Delsarte–Yudin bounds for 98 particles on the sphere S⁶ with the long-range repulsion −r

N = 98 classical particles lie on the unit sphere in ℝ⁷, and r is the chord between two. The energy E sums −r over all 4753 pairs, and E₀ is its minimum.

Bounds are rounded outwards (lower ones down, upper ones up). Gaps come from the printed bounds, and shares of the gap are rounded so that they add up.

With t = x·y = 1 − r²/2, a pair has f(t) = −(2 − 2t)^(1/2). The zonal polynomials of S⁶ are P₁ = t, P₂ = (7t² − 1)/6, P₃ = (3t³ − t)/2, P₄ = (33t⁴ − 18t² + 1)/16, P₅ = (143t⁵ − 110t³ + 15t)/48, P₆ = (143t⁶ − 143t⁴ + 33t² − 1)/32, … By the addition theorem, each structure factor S_k = 1 + (1/49) Σ_pairs P_k(t) is a sum of squares. For h = Σ c_k P_k,
E = 4802 c₀ − 49 h(1) + Σ_pairs (f − h) + 49 Σ_(k≥1) c_k S_k,
so E₀ ≥ 4802 c₀ − 49 h(1) if h ≤ f and c₁, c₂, … ≥ 0.

Where should h touch f? The uniform moments are ⟨t^j⟩ = 0, 1/7, 0, 1/21, 0, 5/231, … If S₁ to S_m vanished, a particle's 97 partners would have Σ t^j = 98⟨t^j⟩ − 1 = −1, 13, −1, 11/3, −1, 37/33, … up to j = m. Rule m, the Gauss or Radau quadrature for these sums, puts w partners at each root t of a polynomial. As f's derivatives are nonnegative, its Hermite interpolant there is an h ≤ f. Each has c_k ≥ 0, and proves E₀ ≥ 49 Σ w f. The last column is the rule's own 1 + Σ w P_(m+1)(t), which no real configuration can make negative. All entries are calculated from the unrounded t and w.
m | polynomial | t (w) | f(t) | lower bound | S_(m+1)
1 | 97t + 1 | −0.010 (97) | −1.421 | −6757 | −15
2 | (t + 1)(8t − 1) | −1 (11.67), 1/8 (85.33) | −2.000, −1.323 | −6674.8 | −16
3 | 15t² + t − 2 | −2/5 (45.45), 1/3 (51.55) | −1.673, −1.155 | −6643.40 | −3.9
4 | (t + 1)(9t² − t − 1) | −1 (2.33), −0.282 (53.14), 0.393 (41.52) | −2.000, −1.601, −1.101 | −6639.85 | −3.1
5 | 27t³ + 9t² − 7t − 1 | −0.646 (13.8), −0.130 (50.51), 0.442 (32.7) | −1.814, −1.503, −1.056 | −6638.613 | 0.56
At m = 6 the rule needs w = −0.88 at t = −1. Rule 5 has S₇ = 3.2, S₈ = 1.5, S₉ = −0.69, S₁₀ = 0.84, S₁₁ = 1.6.

For an explicit h of degree 5, round the nodes to −0.65, −0.65, −0.15, −0.15, 0.45, 0.45 (doubled where h is tangent). Calculated unrounded and shown to 6 decimals, f's divided differences are
order 0: −1.81659, −1.81659, −1.516575, −1.516575, −1.048809, −1.048809
order 1: 0.550482, 0.60003, 0.65938, 0.77961, 0.953463
order 2: 0.099097, 0.1187, 0.200383, 0.289754
order 3: 0.039207, 0.074257, 0.148951
order 4: 0.031863, 0.067903
order 5: 0.032764
h = −1.81659 + 0.550482(t + 0.65) + 0.099097(t + 0.65)² + 0.039207(t + 0.65)²(t + 0.15) + 0.031863(t + 0.65)²(t + 0.15)² + 0.032764(t + 0.65)²(t + 0.15)²(t − 0.45)
= −1.414261 + 0.7065t + 0.175354t² + 0.093957t³ + 0.069542t⁴ + 0.032764t⁵
= −1.385899 + 0.742783 P₁ + 0.182816 P₂ + 0.07944 P₃ + 0.033717 P₄ + 0.010998 P₅.
Here f − h = (t + 0.65)²(t + 0.15)²(t − 0.45)² f⁽⁶⁾(ξ)/720 ≥ 0, h(1) = −0.336145 and E₀ ≥ −6638.62.

Rule 5 violates S₉ ≥ 0. Linear programs go further, with h ≤ f proved in interval arithmetic.
degree | k > 5 held at S_k ≈ 0 | nearest shells t (w) with w ≥ 0.01, uncertified | lower bound | next S_k ≤ −0.002 (k ≤ 20) | seconds
9 | 9 | −0.425 (12.84), −0.089 (44.5), 0.448 (31.54) | −6638.558 | – | 0.06

The best of 269 numerical descents has, numerically, 98 inequivalent sites, with t from −0.863 to 0.599. Its verified energy gives −6638.558 ≤ E₀ ≤ −6638.325. Random positions average −6584.24, so the correlation energy (the amount that the upper bound saves) is 54.09. Relative to the correlation energy, the gap is 219% at degree 1, 67% at 2, 9.4% at 3, 2.8% at 4, 0.53% at 5 and 0.43% at 9.

Of the remaining gap of 0.233, Σ (f − h) supplies 61.8% (all shares are uncertified, and from unrounded values). Here the trial's pairs are assigned to the relaxed optimum's nearest shell in t:
r | partners, relaxed | partners, trial | share of gap
1.051 | 31.5 | 32.65 | 46.5%
1.476 | 44.5 | 38.8 | 9.9%
1.688 | 12.8 | 18.14 | 1.0%
1.845 | 8.12 | 7.41 | 4.4%
The S_k supply 38.2%. Forbidding P_k at degree 9 adds the last column to the relative gap. A 0 means zero within the solvers' tolerance.
k | c_k | relaxed S_k | trial S_k | share of gap | loss
1 | 0.743 | 0 | 1.7×10⁻¹⁰ | under 0.1% | 3000%
2 | 0.183 | 0 | 1.2×10⁻⁵ | under 0.1% | 191%
3 | 0.0792 | 0 | 0.00028 | 0.5% | 54%
4 | 0.0336 | 0 | 0.0034 | 2.4% | 8.1%
5 | 0.0111 | 0 | 0.040 | 9.5% | 2.0%
6 | 0 | 0.83 | 1.4 | 0% | 0
7 | 0 | 2.7 | 2.1 | 0% | 0
8 | 0 | 1.4 | 0.88 | 0% | 0
9 | 0.00180 | 0 | 0.68 | 25.8% | 0.10%

No slack term can exceed the gap, so a ground state has every r ≥ 0.1 (by interval bounds on the last f − h; the trial's least is 0.895) and S₁ ≤ 0.233/(49c₁) ≤ 0.0064, or |Σx| ≤ 0.80.